H in an anisotropic trap, m = 1: a two-sided bound from Temple's inequality, and the terms that raise the lower bound

An electron moves at distance r from a charge 1 fixed at the origin, and at distance ρ from the z axis. A harmonic trap centred on the origin has frequency 0.5 along z and 1.5 across. E is the lowest level with angular momentum 1 about the z axis. In atomic units
  H = −∇²/2 + V, with V = −1/r + 9ρ²/8 + z²/8.
The task is to bound E from both sides, without a basis set. Proved bounds are rounded outwards at each step, starting from unrounded values. The window and the final percentages come from the printed energies, and a number after “at most” is rounded up.

The configurations are 0 ≤ ρ ≤ r, and V = −1/r + r²/8 + ρ². The lowest state is unique and has no nodes beyond those that its symmetry forces, so it is χ times a function of r and ρ, where χ = x + iy. As ∇²χ = 0, ∇²(χf) = χΔf, where Δf = ∇²f + 2∇χ·∇f/χ. Then
  |∇r|² = 1, |∇ρ|² = 1, ∇r·∇ρ = ρ/r, Δr = 4/r, Δρ = 3/ρ.

Let E₁ be the next level among states of this form, or the start of their continuum if there is none. On these states (H − E)(H − E₁) ≥ 0, as no level lies between. For a trial state with mean ⟨H⟩ < E₁ and variance σ² = ⟨H²⟩ − ⟨H⟩², that gives
  ⟨H⟩ − σ²/(E₁ − ⟨H⟩) ≤ E ≤ ⟨H⟩ (Temple's inequality).
E₁ may be replaced by a proved lower bound that is still above ⟨H⟩, but not by a variational estimate, which is too high. So first bound E₁ from below.

Share the kinetic energy between K = −κ∇²/2 − 1/r and L = −η²∇²/2 + 9ρ²/8 + z²/8, with κ + η² = 1.
Take K first. This is hydrogen-like, with levels −1/(2κn²), and among all states with this symmetry there is one with n = 2 below those with n = 3. So its two lowest levels are at least K₀ = −1/(8κ) and K₁ = −1/(18κ).
Now take L. This is an oscillator with frequencies 1.5η across the axis and 0.5η along it. So its two lowest levels are at least L₀ = 3.25η and L₁ = 4.25η.
By Weyl's inequality, E₁ is at least K₁ + L₀ and at least K₀ + L₁. Scan η from 0 to 0.95 in steps of 0.05. Some of the results, including the best, are:
  η | K₁ + L₀ | K₀ + L₁
  0 | −0.06 | −0.13
  0.3 | 0.91 | 1.13
  0.6 | 1.86 | 2.35
  0.9 | 2.63 | 3.16
The best is η = 0.9, which proves E₁ ≥ 3.16.

So use E₁ ≥ 3.16. Now take ψ = χP exp(−S). For any function g,
  H(χg exp(−S)) = χ(Wg + ∇S·∇g − Δg/2) exp(−S), with W = V + ΔS/2 − |∇S|²/2.
The variance is the mean square of Hψ/ψ − ⟨H⟩, the deviation of the local energy. Each round shows how much of it lies in a few regions, but chooses its term by scanning a fixed list of 18 terms for P and 3 for S, with S limited to three terms in all. A constant in a denominator is tried at two values, and the better is used. Terms are ranked by the lower bound that they give. The best term, one of the next four, the one with the lowest ⟨H⟩ and a few drawn at random are shortlisted and optimized more thoroughly, and the best of them is kept. A large variational calculation, which is no part of the proof, is done first to set the regions and the constants, to measure gains and to judge when to stop.
The tables below are only computed. Those of the shortlists use unrounded values, and leave out near-ties with the best. For each state that is kept, P is optimized again after S is rounded, and ⟨H⟩ and σ² are enclosed by quadrature with rigorous error bounds.

Start with S = 2r and P = 1. The local energy is
  W = 3/r − 2 + 0.125r² + ρ²,
so its mean and variance follow from those of its terms, which are shown rounded:
  term | mean | covariances with the terms so far
  1/r | 1.0000 | 0.3333
  r² | 1.875 | −0.625, 3.047
  ρ² | 1.500 | −0.5000, 2.438, 2.250
Then ⟨H⟩ ≈ 2.7344 and σ² ≤ 2.44. Temple's correction is at most 2.44/0.425 ≤ 5.75, which proves −3.02 ≤ E ≤ 2.735.

Round 1. Of four regions, which may overlap, those with the most variance are:
  region | probability | share of σ² | mean deviation there
  r < 0.6 | 10% | 45% | 2.4
  ρ < 0.5 | 10% | 45% | 1.9
  ρ > 1.5 | 20% | 36% | 1.1
With S = αr, some shortlisted terms for P have these values of ∇S·∇g − Δg/2:
  g = ρ²/(3 + r²): −4/(3 + r²) + 2αρ²/(r(3 + r²)) + 9ρ²/(3 + r²)² − 2αrρ²/(3 + r²)² − 4r²ρ²/(3 + r²)³
  g = rρ²: −4r − 4ρ²/r + 3αρ²
With all the parameters optimized again for each shortlisted term:
  term | its coefficient | ⟨H⟩ | σ² | lower bound
  ρ²/(3 + r²) in P | −1.3 | 2.5709 | 1.34 | 0.30
  r² in S | 0.66 | 2.4875 | 0.164 | 2.243
  rρ² in P | −0.019 | 2.6307 | 1.72 | −0.61
  ρ² in S | 0.54 | 2.4559 | 0.159 | 2.229
Keep r² in S, although ρ² in S gives a lower ⟨H⟩. Rounded, S = 0.4r + 0.66r² and P = 1.
Then ⟨H⟩ ≈ 2.4875 and σ² ≤ 0.165. Temple's correction is at most 0.165/0.672 ≤ 0.246, which proves 2.241 ≤ E ≤ 2.488.

Round 2. Of four regions, which may overlap, those with the most variance are:
  region | probability | share of σ² | mean deviation there
  r > 2 | 3% | 20% | −0.3
  ρ < 0.5 | 7% | 6% | −0.14
  ρ > 1.5 | 13% | 16% | 0.19
With S = αr + βr², some shortlisted terms for P have these values of ∇S·∇g − Δg/2:
  g = ρ⁴/r³: −12ρ²/r³ + 12ρ⁴/r⁵ + αρ⁴/r⁴ + 2βρ⁴/r³
  g = r²: −5 + 2αr + 4βr²
  g = ρ²/(3 + r²): −4/(3 + r²) + 2αρ²/(r(3 + r²)) + 4βρ²/(3 + r²) + 9ρ²/(3 + r²)² − 2αrρ²/(3 + r²)² − 4βr²ρ²/(3 + r²)² − 4r²ρ²/(3 + r²)³
  g = ρ⁴/r²: −12ρ²/r² + 9ρ⁴/r⁴ + 2αρ⁴/r³ + 4βρ⁴/r²
  g = r: −2/r + α + 2βr
With all the parameters optimized again for each shortlisted term:
  term | its coefficient | ⟨H⟩ | σ² | lower bound
  ρ⁴/r³ in P | −0.13 | 2.451889 | 0.109 | 2.2986
  ρ² in S | 0.42 | 2.394504 | 0.00149 | 2.39256
  r² in P | 0.14 | 2.487565 | 0.163 | 2.245
  ρ²/(3 + r²) in P | −1.2 | 2.409559 | 0.0410 | 2.3549
  ρ⁴/r² in P | −0.10 | 2.440271 | 0.0819 | 2.3264
  r in P | −0.25 | 2.487565 | 0.163 | 2.245
Keep ρ² in S. Rounded, S = 0.434r + 0.26r² + 0.42ρ² and P = 1.
Then ⟨H⟩ ≈ 2.394502 and σ² ≤ 0.00151. Temple's correction is at most 0.00151/0.765 ≤ 0.00198, which proves 2.39252 ≤ E ≤ 2.39451.

Round 3. Of four regions, which may overlap, those with the most variance are:
  region | probability | share of σ² | mean deviation there
  r > 2 | 7% | 31% | −0.010
  ρ < 0.5 | 7% | 32% | 0.035
  ρ > 1.5 | 11% | 15% | 0.011
With S = αr + βr² + γρ², some shortlisted terms for P have these values of ∇S·∇g − Δg/2:
  g = ρ⁴/r³: −12ρ²/r³ + 12ρ⁴/r⁵ + αρ⁴/r⁴ + 2βρ⁴/r³ + 8γρ⁴/r³ − 6γρ⁶/r⁵
  g = ρ²/r: −4/r + 3ρ²/r³ + αρ²/r² + 2βρ²/r + 4γρ²/r − 2γρ⁴/r³
  g = ρ⁴/r: −12ρ²/r + 5ρ⁴/r³ + 3αρ⁴/r² + 6βρ⁴/r + 8γρ⁴/r − 2γρ⁶/r³
  g = r²ρ²: −4r² − 9ρ² + 4αrρ² + 8βr²ρ² + 4γr²ρ² + 4γρ⁴
With all the parameters optimized again for each shortlisted term:
  term | its coefficient | ⟨H⟩ | σ² | lower bound
  ρ⁴/r³ in P | 0.020 | 2.3943336 | 9.66×10⁻⁴ | 2.39307
  ρ²/r in P | 0.042 | 2.3942843 | 6.80×10⁻⁴ | 2.393397
  ρ⁴/r in P | −0.010 | 2.3944177 | 8.82×10⁻⁴ | 2.393266
  ρ²/(3 + r²) in P | 0.26 | 2.3942145 | 1.11×10⁻⁴ | 2.394069
  r²ρ² in P | −0.0033 | 2.3943390 | 6.57×10⁻⁴ | 2.393481
Keep ρ²/(3 + r²) in P. Rounded, S = 0.5r + 0.227r² + 0.46ρ² and P = 1 + 0.26ρ²/(3 + r²).
Then ⟨H⟩ ≈ 2.3942165 and σ² ≤ 1.15×10⁻⁴. Temple's correction is at most 1.15×10⁻⁴/0.765 ≤ 1.51×10⁻⁴, which proves 2.394065 ≤ E ≤ 2.394217.

Round 4. Of four regions, which may overlap, those with the most variance are:
  region | probability | share of σ² | mean deviation there
  r > 2 | 7% | 48% | within ±0.0005
  ρ < 0.5 | 7% | 14% | −0.003
  ρ > 1.5 | 11% | 34% | −0.001
With S = αr + βr² + γρ², some shortlisted terms for P have these values of ∇S·∇g − Δg/2:
  g = ρ⁶/r⁴: −24ρ⁴/r⁴ + 22ρ⁶/r⁶ + 2αρ⁶/r⁵ + 4βρ⁶/r⁴ + 12γρ⁶/r⁴ − 8γρ⁸/r⁶
  g = ρ⁴/r²: −12ρ²/r² + 9ρ⁴/r⁴ + 2αρ⁴/r³ + 4βρ⁴/r² + 8γρ⁴/r² − 4γρ⁶/r⁴
  g = ρ²: −4 + 2αρ²/r + 4βρ² + 4γρ²
With all the parameters optimized again for each shortlisted term:
  term | its coefficient | ⟨H⟩ | σ² | lower bound
  ρ⁶/r⁴ in P | 0.0052 | 2.3942004 | 6.12×10⁻⁵ | 2.394121
  ρ²/r in P | 0.0063 | 2.3942139 | 1.03×10⁻⁴ | 2.394079
  ρ⁴/r² in P | 0.0099 | 2.3941994 | 5.68×10⁻⁵ | 2.394125
  ρ² in P | −0.043 | 2.3942056 | 7.13×10⁻⁵ | 2.394112
  ρ⁴/r³ in P | 0.0060 | 2.3942067 | 7.72×10⁻⁵ | 2.394106
Keep ρ⁴/r² in P. Rounded, S = 0.502r + 0.223r² + 0.472ρ² and P = 1 + 0.26ρ²/(3 + r²) + 0.01ρ⁴/r².
Then ⟨H⟩ ≈ 2.39419967 and σ² ≤ 5.82×10⁻⁵. Temple's correction is at most 5.82×10⁻⁵/0.765 ≤ 7.61×10⁻⁵, which proves 2.3941235 ≤ E ≤ 2.3941997.

Round 5. Of four regions, which may overlap, those with the most variance are:
  region | probability | share of σ² | mean deviation there
  r > 2 | 7% | 35% | within ±0.0005
  ρ < 0.5 | 7% | 27% | 0.006
  ρ > 1.5 | 11% | 45% | −0.005
With S = αr + βr² + γρ², some shortlisted terms for P have these values of ∇S·∇g − Δg/2:
  g = rρ²: −4r − 4ρ²/r + 3αρ² + 6βrρ² + 4γrρ² + 2γρ⁴/r
  g = 1/(1 + r²): 5/(1 + r²)² − 2αr/(1 + r²)² − 4βr²/(1 + r²)² − 4γρ²/(1 + r²)² − 4r²/(1 + r²)³
  g = ρ⁶/r⁵: −24ρ⁴/r⁵ + 25ρ⁶/r⁷ + αρ⁶/r⁶ + 2βρ⁶/r⁵ + 12γρ⁶/r⁵ − 10γρ⁸/r⁷
  g = r³: −9r + 3αr² + 6βr³ + 6γrρ²
With all the parameters optimized again for each shortlisted term:
  term | its coefficient | ⟨H⟩ | σ² | lower bound
  rρ² in P | −0.0065 | 2.3941962 | 3.32×10⁻⁵ | 2.394153
  1/(1 + r²) in P | 0.031 | 2.3941968 | 3.93×10⁻⁵ | 2.394145
  ρ⁶/r⁵ in P | no gain (meaning under about 1% of what is left to gain)
  r²ρ² in P | −0.00098 | 2.3941969 | 3.84×10⁻⁵ | 2.394147
  r³ in P | −0.0010 | 2.3941997 | 5.52×10⁻⁵ | 2.394128
  ρ² in P | −0.048 | 2.3941963 | 3.78×10⁻⁵ | 2.394147
Keep rρ² in P. Rounded, S = 0.502r + 0.223r² + 0.45ρ² and P = 1 + 0.204ρ²/(3 + r²) + 0.007ρ⁴/r² − 0.0068rρ².
Then ⟨H⟩ ≈ 2.39419658 and σ² ≤ 3.43×10⁻⁵. Temple's correction is at most 3.43×10⁻⁵/0.765 ≤ 4.49×10⁻⁵, which proves 2.3941516 ≤ E ≤ 2.3941966.

Round 6. Of four regions, which may overlap, those with the most variance are:
  region | probability | share of σ² | mean deviation there
  r < 0.6 | 5% | 32% | within ±0.0005
  r > 2 | 7% | 12% | −0.0044
  ρ < 0.5 | 7% | 45% | 0.007
With S = αr + βr² + γρ², some shortlisted terms for P have these values of ∇S·∇g − Δg/2:
  g = 1/(3 + r²): 5/(3 + r²)² − 2αr/(3 + r²)² − 4βr²/(3 + r²)² − 4γρ²/(3 + r²)² − 4r²/(3 + r²)³
With all the parameters optimized again for each shortlisted term:
  term | its coefficient | ⟨H⟩ | σ² | lower bound
  ρ² in P | no gain
  1/(3 + r²) in P | 0.15 | 2.39419411 | 1.87×10⁻⁵ | 2.3941697
  ρ²/(1 + r²) in P | 0.035 | 2.39419364 | 1.16×10⁻⁵ | 2.3941785
  ρ²/(r(3 + r)) in P | 0.033 | 2.39419374 | 9.96×10⁻⁶ | 2.3941807
Keep ρ²/(r(3 + r)) in P, although ρ²/(1 + r²) in P gives a lower ⟨H⟩. Rounded, S = 0.502r + 0.2224r² + 0.445ρ² and P = 1 + 0.16ρ²/(3 + r²) + 0.0073ρ⁴/r² − 0.0081rρ² + 0.033ρ²/(r(3 + r)).
Then ⟨H⟩ ≈ 2.39419383 and σ² ≤ 1.02×10⁻⁵. Temple's correction is at most 1.02×10⁻⁵/0.765 ≤ 1.34×10⁻⁵, which proves 2.3941804 ≤ E ≤ 2.3941939.
Only six rounds were planned, so stop here.

The window is 1.4×10⁻⁵ wide. The large variational calculation gives E ≈ 2.3941925 and E₁ ≤ 3.75 (computed). So 90% of the window lies below E, and a better bound on E₁ could cut Temple's correction by at most 44%.